Landau levels with both Rashba and Dresselhaus coupling

An electron in the continuum plane has H = ½π² + 0.2(σ_xπ_y − σ_yπ_x) + 0.3(σ_xπ_x − σ_yπ_y), with π = p + 0.25(−y, x) for a field B = 0.5, Pauli matrices σ and ħ = m = e = 1. With n the Landau index, the parity (−1)ⁿσ_z is conserved. Enclose E, the lowest Landau level of parity −1.

Bounds, including intermediate ones, are rounded outwards (lower ones down, upper ones up). Relative gaps and percentages come from the printed numbers.

The state (n, σ_z) has energy ½(n + ½). The Rashba term joins (n, ↑) to (n + 1, ↓), with the squared element 2·0.5·0.2²(n + 1) = 0.04(n + 1). The Dresselhaus term joins (n, ↓) to (n + 1, ↑), with 0.09(n + 1). The sector is a chain with energies aᵢ and bonds bᵢ from i to i + 1:
i | n, spin | aᵢ | bᵢ²
0 | 0, ↓ | 0.25 | 0.09
1 | 1, ↑ | 0.75 | 0.08
2 | 2, ↓ | 1.25 | 0.27
3 | 3, ↑ | 1.75 | 0.16
4 | 4, ↓ | 2.25 | 0.45
5 | 5, ↑ | 2.75 | 0.24
6 | 6, ↓ | 3.25 | 0.63
7 | 7, ↑ | 3.75 | 0.32

Completing the square on the lowering operator leaves 0.25 − 0.08 = 0.17 for ↑ and 0.25 − 0.18 = 0.07 for ↓, so H ≥ 0.07.

Cutting the chain gives upper bounds. For lower bounds, Cauchy–Schwarz trades each bond b of the tail for shifts −w and −b²/w of its two sites. If the tail then stays above ε, there are at most as many levels below ε as negative pivots dᵢ = aᵢ − ε − bᵢ²/dᵢ₊₁.

Keep 3 sites, with w alternating between 0.18 and 0.081 from b₂ on. Site 3 becomes 1.75 − 0.081 − 0.27/0.18 ≥ 0.1690, and site 4 becomes 2.25 − 0.18 − 0.16/0.081 ≥ 0.0946. Every two sites these rise by 0 and 0.012. At ε = 0.0933:
  d₂ = 1.1567 − 0.18 ≈ 0.977
  d₁ = 0.6567 − 0.08/0.977 ≈ 0.5748
  d₀ = 0.1567 − 0.09/0.5748 ≈ 0.00012
With no negative pivots, E ≥ 0.0933. The plain cut at ε = 0.0961 has
  d₂ = 1.1539
  d₁ = 0.6539 − 0.08/1.1539 ≈ 0.58457
  d₀ = 0.1539 − 0.09/0.58457 ≈ −0.000059
With one negative pivot, E ≤ 0.0961.

Keep 6 sites, with w alternating between 0.081 and 0.18 from b₅ on. Site 6 becomes 3.25 − 0.18 − 0.24/0.081 ≥ 0.10703703, and site 7 becomes 3.75 − 0.081 − 0.63/0.18 ≥ 0.16900000. Every two sites these rise by 0.012 and 0. At ε = 0.09354501:
  d₅ = 2.65645499 − 0.081 ≈ 2.575455
  d₄ = 2.15645499 − 0.45/2.575455 ≈ 1.98172858
  d₃ = 1.65645499 − 0.16/1.98172858 ≈ 1.575717395
  d₂ = 1.15645499 − 0.27/1.575717395 ≈ 0.985104467
  d₁ = 0.65645499 − 0.08/0.985104467 ≈ 0.5752453288
  d₀ = 0.15645499 − 0.09/0.5752453288 ≈ 0.0000000038
With no negative pivots, E ≥ 0.09354501. The plain cut at ε = 0.09354542 has
  d₅ = 2.65645458
  d₄ = 2.15645458 − 0.45/2.65645458 ≈ 1.987055862
  d₃ = 1.65645458 − 0.16/1.987055862 ≈ 1.5759334416
  d₂ = 1.15645458 − 0.27/1.5759334416 ≈ 0.9851275475
  d₁ = 0.65645458 − 0.08/0.9851275475 ≈ 0.57524682147
  d₀ = 0.15645458 − 0.09/0.57524682147 ≈ −0.00000000026
With one negative pivot, E ≤ 0.09354542.

In exact arithmetic, with gaps relative to the cyclotron energy 0.5:
sites | first w | lower | upper | relative gap | seconds
1 | 0.18 | 0.06 | 0.26 | 0.40 | 0.03
2 | 0.082 | 0.093 | 0.110 | 0.034 | 0.03
3 | 0.18 | 0.0933 | 0.0961 | 0.0056 | 0.03
4 | 0.081 | 0.09354 | 0.09369 | 3.0e-4 | 0.04
5 | 0.18 | 0.093544 | 0.093558 | 2.8e-5 | 0.04
6 | 0.081 | 0.09354501 | 0.09354542 | 8.2e-7 | 0.04
8 | 0.081 | 0.09354501534 | 0.09354501590 | 1.1e-9 | 0.04

The eigenstate's weights on sites 0 to 5 are about 0.7710, 0.2097, 0.0173, 0.0019, 7.7e-5 and 5.2e-6 (uncertified). They give ⟨σ_z⟩ ≈ −0.577. Second-order perturbation theory from site 0 gives 0.25 − 0.09/0.5 ≈ 0.0700, which is below the best lower bound by 4.7% of 0.5.

The first three levels of each parity:
parity | level | lower | upper
+1 | 1 | 0.15424 | 0.15425
+1 | 2 | 0.56033 | 0.56034
+1 | 3 | 1.15997 | 1.15998
−1 | 1 | 0.09354 | 0.09355
−1 | 2 | 0.67985 | 0.67986
−1 | 3 | 1.07480 | 1.07481
The ground level has parity −1, and the first gap lies between 0.06069 and 0.06071.